Building Bazley's bound for ¹Σ⁺, ³Σ⁺ and ³Π in CH₃⁷⁺ (line with spacings R, 2R/3 and R, R = 1 bohr)

Two electrons move in the continuum around fixed nuclei: H(1), C, H(2) and H(3) lie on a line in that order, with spacings R, 2R/3 and R, where R = 1. In atomic units Ĥ = h₁ + h₂ + 1/r₁₂, with h = −∇²/2 − 1/r_H(1) − 6/r_C − 1/r_H(2) − 1/r_H(3). Energies omit the nuclear repulsion, 6/0.667 + 1/1 + 6/1 + 1/1.667 + 6/1.667 + 1/2.667 ≈ 20.57. The point group is C∞v, of whose rotations about the z axis only multiples of 45° are used to sort the states. In each of the sectors ¹Σ⁺ (totally symmetric), ³Σ⁺ and ³Π (transforming like x), the levels are E₀ ≤ E₁ ≤ …, with each multiplet counted once. Which configurations carry the lower bound on E₀?

Bounds are rounded outwards (lower ones down, upper ones up). Gaps and percentages come from the printed numbers.

The states of h below −1.99 are counted by the eigenvalues above 1 of its Birman–Schwinger kernel. Expanding that in 2024 Sturmians, with a bound on the rest, shows that eigenvalue number 31 is at most 0.944, so there are only 30: 10×σ + 6×π + 3×δ + φ. Gaussian orbitals |i⟩ approximate those, and 5×σ + 3×π + δ more, marked °, allow for correlation. Bounds on their residuals prove h ≥ Σ eᵢ|i⟩⟨i| − 1.99(1 − P), where P projects on all 43. These are the main ones used below, with their radius about the centre of charge, their mean inverse distance from each kind of centre (which shows where they sit) and their e:

orbital | √⟨r²⟩ | ⟨1/r_H(1)⟩ | ⟨1/r_C⟩ | ⟨1/r_H(2)⟩ | ⟨1/r_H(3)⟩ | e
1σ | 0.322 | 1.00 | 6.00 | 1.51 | 0.60 | −21.110
2σ | 0.783 | 0.84 | 1.63 | 2.15 | 0.84 | −8.091
3σ | 1.04 | 1.42 | 1.60 | 0.90 | 0.51 | −7.148
1π | 0.834 | 0.85 | 1.62 | 1.16 | 0.59 | −7.044
4σ | 1.4 | 0.68 | 0.91 | 1.01 | 1.30 | −4.683
5σ | 1.6 | 0.98 | 0.89 | 1.01 | 0.71 | −4.255
2π | 1.4 | 0.73 | 0.85 | 0.89 | 0.66 | −4.090
3π | 1.8 | 0.62 | 0.81 | 0.65 | 0.46 | −3.603
6σ | 2.0 | 0.77 | 0.83 | 0.57 | 0.39 | −3.566
9σ | 2.8 | 0.49 | 0.50 | 0.56 | 0.41 | −2.379
6π | 3.2 | 0.41 | 0.48 | 0.41 | 0.32 | −2.151
10σ | 3.3 | 0.49 | 0.50 | 0.37 | 0.29 | −2.129
7π° | 1.9 | 0.73 | 1.17 | 0.82 | 0.49 | −0.753
12σ° | 1.8 | 1.23 | 1.22 | 1.39 | 0.64 | −0.664
8π° | 1.3 | 0.83 | 1.67 | 1.43 | 0.61 | −0.188
14σ° | 1.1 | 1.25 | 2.96 | 1.84 | 0.62 | 0.478
9π° | 0.62 | 0.97 | 3.99 | 1.44 | 0.61 | 5.457
15σ° | 0.55 | 1.11 | 8.21 | 1.75 | 0.64 | 9.296

Without repulsion a configuration has its bare energy, the sum of its e. A state with an electron outside P is only known to lie above −21.110 − 1.99 = −23.100, a ceiling on every bound from these orbitals. Bazley's projection restores part of the repulsion: by Cauchy–Schwarz, 1/r₁₂ is at least the operator that is (Q r₁₂ Q)⁻¹ on a set Q of configurations and 0 elsewhere, so that replacement lowers every level. A bound is set either by an eigenvalue of the matrix inside Q or by something left outside. Q starts from the lowest configuration. Each later step adds the lowest one outside if that holds the bound down, and otherwise the one that gains most at that step. The first few give a certificate: with their bare energies D on a diagonal and a rounded matrix M ≥ Q r₁₂ Q, completing squares in D + M⁻¹ − x leaves as many negative ones as there are eigenvalues below x. That is done with the exact M⁻¹ and shown rounded, without terms under 0.0005, and rounding M and x can leave it a little below the table's row for the same configurations. The conclusions use each table's last row, and not these short certificates.

¹Σ⁺ has 15·16/2 (σ⊗σ) + 9·10/2 (π⊗π) + 4·5/2 (δ⊗δ) + 1·2/2 (φ⊗φ) = 176 configurations. From above, 128 correlated Gaussians give −38.6169, which leaves 3.6031 to recover from bare (1σ)².

added to Q | its bare energy | bound set by | E₀ ≥ | recovered
(1σ)² | −21.110 − 21.110 = −42.220 | Q's matrix | −39.477 | 76.1%
1σ 3σ | −21.110 − 7.148 = −28.258 | Q's matrix | −39.399 | 78.3%
1σ 15σ° | −21.110 + 9.296 = −11.814 | Q's matrix | −39.337 | 80.0%
1σ 6σ | −21.110 − 3.566 = −24.676 | Q's matrix | −39.308 | 80.8%
1σ 12σ° | −21.110 − 0.664 = −21.774 | Q's matrix | −39.275 | 81.7%
1σ 10σ | −21.110 − 2.129 = −23.239 | Q's matrix | −39.246 | 82.5%
1σ 14σ° | −21.110 + 0.478 = −20.632 | Q's matrix | −39.203 | 83.7%
all 176 |  | Q's matrix | −38.908 | 91.9%

For the first three, with x = −39.343:

rows of M | rows of M⁻¹, to four decimals | diagonal of D + M⁻¹ − x
0.365  −0.102  −0.056 | 2.8926  0.3385  0.3797 | 0.0156
−0.102  0.940  −0.061 | 0.3385  1.1123  0.1805 | 12.1973
−0.056  −0.061  0.481 | 0.3797  0.1805  2.1461 | 29.6751

The quadratic form is about 29.675(v₃ + 0.013v₁ + 0.006v₂)² + 12.196(v₂ + 0.028v₁)² + 0.0015v₁². Outside Q nothing is below 1σ 2σ at −29.201, so E₀ ≥ −39.343, against the table's −39.337.

³Σ⁺ has 15·14/2 (σ⊗σ) + 9·8/2 (π⊗π) + 4·3/2 (δ⊗δ) = 147 configurations. From above, 256 correlated Gaussians give −27.8387, which leaves 1.3623 to recover from bare 1σ 2σ.

added to Q | its bare energy | bound set by | E₀ ≥ | recovered
1σ 2σ | −21.110 − 8.091 = −29.201 | 1σ 3σ | −28.258 | 69.2%
1σ 3σ | −21.110 − 7.148 = −28.258 | Q's matrix | −28.014 | 87.1%
1σ 5σ | −21.110 − 4.255 = −25.365 | Q's matrix | −27.983 | 89.4%
1σ 4σ | −21.110 − 4.683 = −25.793 | Q's matrix | −27.971 | 90.3%
2σ 3σ | −8.091 − 7.148 = −15.239 | Q's matrix | −27.961 | 91.0%
1σ 12σ° | −21.110 − 0.664 = −21.774 | Q's matrix | −27.955 | 91.5%
1σ 9σ | −21.110 − 2.379 = −23.489 | Q's matrix | −27.945 | 92.2%
all 147 |  | Q's matrix | −27.859 | 98.5%

For the first three, with x = −27.985:

rows of M | rows of M⁻¹, to four decimals | diagonal of D + M⁻¹ − x
0.843  −0.035  −0.202 | 1.2277  0.0441  0.1655 | 0.0117
−0.035  0.960  0.004 | 0.0441  1.0433  0.0032 | 0.7703
−0.202  0.004  1.497 | 0.1655  0.0032  0.6903 | 3.3103

The quadratic form is about 3.310(v₃ + 0.050v₁ + 0.001v₂)² + 0.770(v₂ + 0.057v₁)² + 0.0010v₁². Outside Q nothing is below 1σ 4σ at −25.793, so E₀ ≥ −27.985, against the table's −27.983.

³Π has 15·9 (σ⊗π) + 9·4 (π⊗δ) + 4·1 (δ⊗φ) = 175 configurations. From above, 256 correlated Gaussians give −26.7624, which leaves 1.3916 to recover from bare 1σ 1π.

added to Q | its bare energy | bound set by | E₀ ≥ | recovered
1σ 1π | −21.110 − 7.044 = −28.154 | Q's matrix | −26.949 | 86.6%
1σ 3π | −21.110 − 3.603 = −24.713 | Q's matrix | −26.908 | 89.5%
1σ 7π° | −21.110 − 0.753 = −21.863 | Q's matrix | −26.894 | 90.5%
1σ 6π | −21.110 − 2.151 = −23.261 | Q's matrix | −26.871 | 92.2%
1σ 9π° | −21.110 + 5.457 = −15.653 | Q's matrix | −26.859 | 93.1%
3σ 1π | −7.148 − 7.044 = −14.192 | Q's matrix | −26.850 | 93.7%
1σ 8π° | −21.110 − 0.188 = −21.298 | Q's matrix | −26.847 | 93.9%
all 175 |  | Q's matrix | −26.783 | 98.5%

For the first three, with x = −26.896:

rows of M | rows of M⁻¹, to four decimals | diagonal of D + M⁻¹ − x
0.831  −0.244  −0.099 | 1.2746  0.1964  0.1141 | 0.0166
−0.244  1.726  −0.245 | 0.1964  0.6231  0.1126 | 2.8061
−0.099  −0.245  1.528 | 0.1141  0.1126  0.6799 | 5.7129

The quadratic form is about 5.713(v₃ + 0.020v₁ + 0.020v₂)² + 2.804(v₂ + 0.069v₁)² + 0.0009v₁². Outside Q nothing is below 1σ 2π at −25.200, so E₀ ≥ −26.896, against the table's −26.894.

Taking out of the full Q every configuration with an orbital of one symmetry lowers the bounds by:

orbitals | ¹Σ⁺ | ³Σ⁺ | ³Π
σ | 3.312 (to bare (1σ)²) | 1.342 (to bare 1σ 2σ) | 1.371 (to bare 1σ 1π)
π | 0.107 | 0.015 | 1.371 (to bare 1σ 1π)
δ | 0.002 | under 0.001 | 0.016
φ | under 0.001 | unused | under 0.001

The full bounds took 35 s. In the vector that attains each (uncertified), the slack comes from the projected repulsion and from replacing h by e. Those two parts reach from the unrounded bound up to that vector's own true energy, and so need not add up to the gap to the Gaussians' upper bound. That gap is also given relative to the ionization energy (the ion's ground energy, from a separate trial function, less this level's upper bound: −21.105 + 38.616 = 17.511 for ¹Σ⁺, −21.105 + 27.838 = 6.733 for ³Σ⁺, −21.105 + 26.762 = 5.657 for ³Π).

sector | leading weights | true − projected repulsion | ⟨h₁ + h₂⟩ − bare | gap
¹Σ⁺ | (1σ)² 0.995, 1σ 3σ 0.0022 | 3.5095 − 3.2213 = 0.2882 | 0.0205 | 0.2911 (1.7%)
³Σ⁺ | 1σ 2σ 0.984, 1σ 5σ 0.0051, 1σ 3σ 0.0049 | 1.3020 − 1.2889 = 0.0131 | 0.0122 | 0.0203 (0.30%)
³Π | 1σ 1π 0.986, 1σ 3π 0.010, 1σ 7π° 0.0011 | 1.3268 − 1.3131 = 0.0137 | 0.0085 | 0.0206 (0.36%)